Bose–Bose mixture on the ABB chain at filling 1/4 + 1/4

Each site of the infinite ABB chain (the pattern A, B, B repeats) holds any number of bosons a and b, with n = n_a + n_b. An A site (1/3 of all) has 2 AB bonds, and a B site has 1 AB bond and 1 BB bond.
H = −Σ_AB K_ij − ½ Σ_BB K_ij + Σ u_i, with K_ij = a_i†a_j + b_i†b_j + h.c. and u = (3/2)n_a(n_a − 1) + 3n_b(n_b − 1) + (3/2)n_a n_b, to which B sites add −(3/2)n.
Bound e, the lowest energy per site at mean density ⟨n_a⟩ = 1/4 and ⟨n_b⟩ = 1/4.

Bounds and percentage ranges are rounded outwards (lower ends down, upper ends up), and the tail's coefficients down. Gaps and other percentages come from the printed numbers.

Anderson's bound writes H as a sum of overlapping cluster Hamiltonians h, each at least its lowest level. A chemical potential handles the density: replacing u by v = u + 2.6n shifts e by 1.3. Each h conserves N = Σ n, so small N can be diagonalized (levels at or near the minimum are rounded down, to certified floors). For the tail of large N, h is bounded by a sum of one-site floors, since ±K_ij ≤ n_i + n_j, and minimizing over the composition gives u ≥ (21/16)n² − (3/2)n_a − 3n_b before the shift on B. Of the coefficients of n_a and n_b, the lower is used for n.
An AB bond, from A to B, has h = −K₁₂ + ½v₁ + (2/3)v₂. On |0, ab⟩, |b, a⟩, |a, b⟩, |ab, 0⟩ it is [37/15, −1, −1, 0; −1, 61/30, 0, −1; −1, 0, 61/30, −1; 0, −1, −1, 3.35]. For N = 0…4 the lowest levels, with their (N_a, N_b), are 0, −0.0227 (1, 0), 0.393 (1, 1), 1.559 (2, 1), 3.565 (3, 1). For whole n the floor is 0.65625n² − 1.2n ≥ 2n − 3.775 on A and 0.875n² − (34/15)n ≥ 2n − 151/30 on B, so h ≥ 2N − 8.8084, which is at least 1.1916 from N = 5 on.
A BB bond has h = −½K₁₂ + (1/3)(v₁ + v₂). On |a, b⟩, |ab, 0⟩ (symmetrized) it is [11/15, −1; −1, 37/30]. For N = 0…4 the lowest levels, with their (N_a, N_b), are 0, −0.1334 (1, 0), −0.047 (1, 1), 0.455 (2, 1), 1.424 (2, 2). For whole n the floor is 0.4375n² − (17/15)n ≥ n − 151/60 on each end, so h ≥ N − 151/30, which is at least −0.0334 from N = 5 on.
So e ≥ −1.3 + 2/3 × (−0.0227) + 1/3 × (−0.1334) ≥ −1.360.

For the star of bonds around an A site, let h be 0.77u + 1.66n at the centre, plus the mean of 0.72u + 1.82n − 1.42K over its 2 AB neighbours. For N = 0…7 the lowest levels, with their (N_a, N_b), are 0, −0.178 (1, 0), −0.1835 (1, 1), 0.131 (2, 1), 0.776 (2, 2), 1.709 (3, 2), 3.066 (4, 2), 4.833 (5, 2). For whole n the floor is 1.0106n² − 2.07n ≥ 1.8n − 3.6976 on the centre and 0.4725n² − 1.42n ≥ 1.8n − 5.4075 on each of 2 tips, so h ≥ 1.8N − 14.5126, which is at least −0.1126 from N = 8 on.
For the star of bonds around a B site, let h be 0.41u + 0.92n at the centre, plus 0.115u + 0.325n − 0.29K for its AB neighbour, plus 0.23u + 0.48n − 0.25K for its BB neighbour. For N = 0…4 the lowest levels, with their (N_a, N_b), are 0, −0.1239 (1, 0), −0.1231 (1, 1), 0.051 (2, 1), 0.385 (2, 2), and none is below 0.830 from there to N = 7. For whole n the floor is 0.53812n² − 1.465n ≥ 0.705n − 2.18752 on the centre, 0.15093n² − 0.31n ≥ 0.705n − 1.68663 on one tip and 0.30187n² − 0.805n ≥ 0.705n − 1.81317 on one tip, so h ≥ 0.705N − 5.68732, which is at least −0.0474 from N = 8 on.
The stars add up to H with u replaced by u + 2.31n, so e ≥ −1.155 + 1/3 × (−0.1835) + 2/3 × (−0.1239) ≥ −1.299.

Trial states bound e from above. The best Gutzwiller product of one-site states that was found has probabilities P(0), P(1), … ≈ 0.699, 0.276, 0.024, 0.001, <0.001, … with |⟨a⟩| = 0.40 and |⟨b⟩| = 0.39 on A, and 0.472, 0.471, 0.056, 0.001, <0.001, … with |⟨a⟩| = 0.51 and |⟨b⟩| = 0.49 on B. From its unrounded amplitudes, on-site energy −0.484 and hopping −0.69 give e ≤ −1.174. Products of clusters of 2 sites, holding 1/2 of the AB bonds and 1/2 of the BB bonds, give −1.192. Matrix-product states of bond dimension 2, 4, 8 and 12 give −1.222, −1.235, −1.238 and −1.239.

In the table, a cluster's bonds first have equal weights within a class, each with its share of its ends. Then each u, n_a, n_b and bond gets its own weight. The chemical potential is optimized for every entry. Sectors up to the listed N (lower for a row's smaller clusters) are certified one by one, on symmetric states, which hold the lowest level by Perron–Frobenius. Gaps from the reweighted bounds to −1.239 are relative to T = 0.717, the size of the hopping energy in the matrix-product state.
clusters | sites | N ≤ | states in the largest sector | e ≥ (equal) | e ≥ (reweighted) | gap | seconds
bonds | 2, 2 | 18 | 100 | −1.360 | −1.343 | 15% | 3
stars | 3, 3 | 8 | 225 | −1.308 | −1.298 | 8.2% | 1
pairs of adjacent bonds of one class + BB bonds | 3, 2 | 8 | 117 | −1.315 | −1.308 | 9.6% | 0.4
4 consecutive sites | 4, 4 | 13 | 10080 | −1.298 | −1.287 | 6.7% | 24

Once averaged over the lattice's symmetries, a state has the same ⟨n⟩, ⟨u⟩ and ⟨K⟩ throughout each class, and reweighting exploits that. The optimum of the equally weighted 4 consecutive sites has these uncertified averages (leaving out a cluster whose bonds' best weights are nearly 0, where any missing share lies):
part | averages | its best share of the class's u or K
α: 1 B site of degree 1 | ⟨n⟩ = 0.50, ⟨u⟩ = −0.73 | 0.17
β: 1 A site of degree 2 | ⟨n⟩ = 0.29, ⟨u⟩ = 0.02 | 0.99
γ: 1 B site of degree 2 | ⟨n⟩ = 0.54, ⟨u⟩ = −0.75 | 0.64
δ: 1 B site of degree 1 | ⟨n⟩ = 0.66, ⟨u⟩ = −0.91 | 0.19
1 AB bond α–β | ⟨K⟩ = 0.75 | 0.39
1 AB bond β–γ | ⟨K⟩ = 0.77 | 0.61
1 BB bond γ–δ | ⟨K⟩ = 1.16 | 0.99
After reweighting, ⟨u⟩ = −0.80 on B sites, ⟨u⟩ = 0.03 on A sites, ⟨K⟩ = 0.87 on AB bonds and ⟨K⟩ = 1.09 on BB bonds. Leaving the weights of n, of u or of the bonds unoptimized gives −1.292, −1.291 or −1.292. With all weights free, also making equivalent sites agree on every P(n) up to n = 4 adds nothing visible. Thus −1.287 ≤ e ≤ −1.239, and the Gutzwiller bound is too high by 9.0% to 16% of T.

With the hopping scaled by s, using reweighted stars:
s | e ≥ | Gutzwiller e ≤
1/4 | −0.810 | −0.781
1/2 | −0.942 | −0.868
3/4 | −1.112 | −1.009
5/4 | −1.492 | −1.351
3/2 | −1.692 | −1.537
2 | −2.097 | −1.922
As e is concave in s, the true hopping energy at s = 1 is at least (−2.097 + 1.239)/1 = −0.858 and at most (−1.239 + 0.942)/0.5 = −0.594.